A donor in a flat parabolic wire

The confinement has ω_x = 2. In effective atomic units and without spin, H = ½p² + 2x² − 1/r. Enclose E, the lowest level with odd parity under x → −x and even parity under y → −y, in the 2D continuum.

Bounds, including intermediate ones, are rounded outwards (lower ones down, upper ones up), and each ε up to which W ≥ 0 is proved is rounded down. Gaps and percentages come from the printed numbers.

Expanded, H = H₀ − 1/r with H₀ = ½p² + 2x². Its normal modes have Ω = 2 along x, with one quantum of 2 for the odd parity, and motion along y is free. So its spectrum in the sector starts at E₀ = 3.

Dropping the harmonic terms leaves the Coulomb level n = 3/2, so E ≥ −2/9. Giving 0.17p² to the attraction puts its level n = 3/2 at −(2/9)/0.34. Then H₀ − 0.17p² starts at 3·√0.66 ≥ 2.4372. Together, E ≥ 1.7836. From above, the trial function r e^(−λr) with n, abs(m) = 3/2, 1 has ⟨H⟩ = 0.5λ² − (2/3)λ + 7.5/λ², and λ = 2.2 gives E ≤ 2.5030.

To prove E ≥ ε, show that H − ε has no negative eigenvalue. For a share t of the kinetic energy, write H − ε = [t(p² + λ²)/2 − 1/r] + W. The bracket is diagonal in the Sturmians, which are Coulomb functions with the common exponent λ and ⟨1/r⟩ = 1. Its entries are tλn − 1, with n = radial nodes + |m| + ½, so only the first few are negative. If W ≥ 0, then W ≥ WP(PWP)⁻¹PW for any projector P (Aronszajn), and with P on a few Sturmians that leaves a finite matrix. For one function φ, with w = ⟨s, Wφ⟩ on each Sturmian s, the determinant changes sign, so that one negative eigenvalue is lifted, if ⟨φ, Wφ⟩ + Σw²/(tλn − 1) < 0. Sturmians left out of a table have w = 0.

Take t = 0.23, λ = 2.5 and ε = 1.91. Then H₀ − 0.115p² starts at 3·√0.77 ≥ 2.6324. That is at least ε + tλ²/2 = 2.62875, so W ≥ 0. For the single Sturmian φ with n, abs(m) = 3/2, 1,
  Wφ = [2.8875/r − 5.035 + 2x²]φ.
The table has each operator's element between s and φ at λ = 1. By scaling, w is their sum with the weights −5.035/2.5 = −2.014 and 2/2.5³ = 0.128, plus 2.8875 for s = φ.
s (n, abs(m)) | overlap | x² | w | tλn − 1 | w²/(tλn − 1)
3/2, 1 | 3/2 | 45/8 | 0.5865 | −0.1375 | −2.502
5/2, 1 | −√3/2 | −45√3/8 | 0.4971 | 0.4375 | 0.5648
7/2, 1 | 0 | 45√6/16 | 0.8818 | 1.0125 | 0.7680
7/2, 3 | 0 | 21√10/16 | 0.5313 | 1.0125 | 0.2788
9/2, 1 | 0 | −9√10/16 | −0.2277 | 1.5875 | 0.03266
9/2, 3 | 0 | −3√70/16 | −0.2008 | 1.5875 | 0.02540
The last column and ⟨φ, Wφ⟩ = 0.5865 add up to −0.25 < 0. That lifts the bracket's only negative entry, so E ≥ 1.91.

A mixture φ = Σ c·s does better, at t = 0.21, λ = 2.5 and ε = 1.963. Then H₀ − 0.105p² starts at 3·√0.79 ≥ 2.6664. That covers ε + tλ²/2 = 2.61925. With ⟨X⟩ for ⟨s, Xφ⟩ at λ = 2.5,
  w = ⟨s, Wφ⟩ = 1.975·n·c − 5.088⟨1⟩ + 2⟨x²⟩.
s (n, abs(m)) | c | ⟨1⟩ | ⟨x²⟩ | w | tλn − 1 | w²/(tλn − 1)
3/2, 1 | 15 | 9.693 | 5.941 | 7.002 | −0.2125 | −230.7
5/2, 1 | −2 | −6.6305 | −9.8952 | 4.071 | 0.3125 | 53.03
7/2, 1 | −1 | −0.2686 | 5.071 | 4.596 | 0.8375 | 25.22
7/2, 3 | −1 | −1.400 | 2.418 | 5.047 | 0.8375 | 30.41
9/2, 1 | 0 | 0.7745967 | 1.948944 | −0.04326 | 1.3625 | 0.0014
9/2, 3 | 0 | 0.529150 | 1.32223 | −0.04786 | 1.3625 | 0.0017
11/2, 1 | 0 | 0 | −2.773 | −5.546 | 1.8875 | 16.30
11/2, 3 | 0 | 0 | −2.237 | −4.474 | 1.8875 | 10.60
11/2, 5 | 0 | 0 | −1.562 | −3.124 | 1.8875 | 5.171
13/2, 1 | 0 | 0 | 0.7315 | 1.463 | 2.4125 | 0.8872
13/2, 3 | 0 | 0 | 0.6459 | 1.292 | 2.4125 | 0.69
13/2, 5 | 0 | 0 | 0.4709 | 0.9418 | 2.4125 | 0.37
Here Σ cw = 87.25 and the last column sums to −88.02. Their total is negative, so E ≥ 1.963.

Now P takes all Sturmians with n ≤ N. The upper bound is Rayleigh–Ritz's in the same shells, with its own λ, and both are checked in interval arithmetic.
N | functions | λ | t | lower | upper | gap/binding | seconds, given λ
3/2 | 1 | 2.5 | 0.23 | 1.91 | 2.51 | 0.63 | 0.009
5/2 | 2 | 3.5 | 0.135 | 1.94 | 2.29 | 0.37 | 0.01
7/2 | 4 | 2.7 | 0.19 | 1.998 | 2.119 | 0.13 | 0.009
11/2 | 9 | 3 | 0.158 | 2.038 | 2.068 | 0.032 | 0.01
15/2 | 16 | 4 | 0.099 | 2.0486 | 2.0575 | 0.0094 | 0.01
21/2 | 30 | 3 | 0.155 | 2.05413 | 2.05547 | 0.0014 | 0.02
29/2 | 56 | 4 | 0.099 | 2.054872 | 2.054992 | 1.3e-4 | 0.01
41/2 | 110 | 4 | 0.099 | 2.0549506 | 2.0549543 | 3.9e-6 | 0.02
57/2 | 210 | 4 | 0.099 | 2.054953178 | 2.054953241 | 6.7e-8 | 0.06
The binding energy obeys 0.945046759 ≤ E₀ − E ≤ 0.945046822, and relative gaps use its lower end. The earlier lower bounds fall short of the best upper one by 241% (free atom), 29% (shared kinetic energy), 15% (one-function projection) and 9.7% (mixture). For a host like InP (mass 0.08, permittivity 12.5) the energy unit is 13.9 meV, so this level lies about 13.1 meV below E₀.

Keeping only the lowest angular momenta, at N = 29/2 and the same λ, with t searched afresh:
max abs(m) | its weight in ψ at N = 57/2 (uncertified) | lower | upper
1 | 0.9032 | 1.973 | 2.23
3 | 0.0835 | 2.033 | 2.088
5 | 0.0111 | 2.0490 | 2.0626
7 | 0.0018 | 2.0532 | 2.0569
9 | 3.3e-4 | 2.05440 | 2.05546

At N = 29/2 and λ = 4, a small t leaves more Sturmians with tλn < 1, and a large t makes W ≥ 0 fail sooner:
t | 1/(tλ) | W ≥ 0 is proved up to ε = | lower
0.01 | 25.0 | 2.9049 | none found
0.02 | 12.5 | 2.8098 | 2.0451
0.05 | 5.00 | 2.5240 | 2.05446
0.099 | 2.53 | 2.0556 | 2.054872
0.19 | 1.32 | 1.1800 | 1.179

The best Ritz function's moments (uncertified), with the first trial's in brackets, are ⟨1/r⟩ ≈ 1.18 (1.47), ⟨x²⟩ ≈ 0.661 (0.775) and ⟨y²⟩ ≈ 0.704 (0.258).

Other levels, bounded the same way:
sector | level | lower | upper | level − E ≥ | ≤
even in x, even in y | 1 | −1.71715 | −1.71687 | −3.77211 | −3.77182
even in x, odd in y | 1 | 0.61534 | 0.61536 | −1.43962 | −1.43959
odd in x, odd in y | 1 | 2.69364 | 2.69369 | 0.63868 | 0.63874

The sector's lowest level of H + gx² is concave in g, and its slope is the mean ⟨x²⟩. So the chords between lower bounds at ±g and E ≤ 2.054953241 enclose that mean.
g | lower at g | lower at −g | mean ≥ | ≤
0.6 | 2.427859343 | 1.626004921 | 0.621 | 0.715
0.06 | 2.094372055 | 2.014988496 | 0.6569 | 0.6661
0.006 | 2.058919241 | 2.050981658 | 0.66100 | 0.66194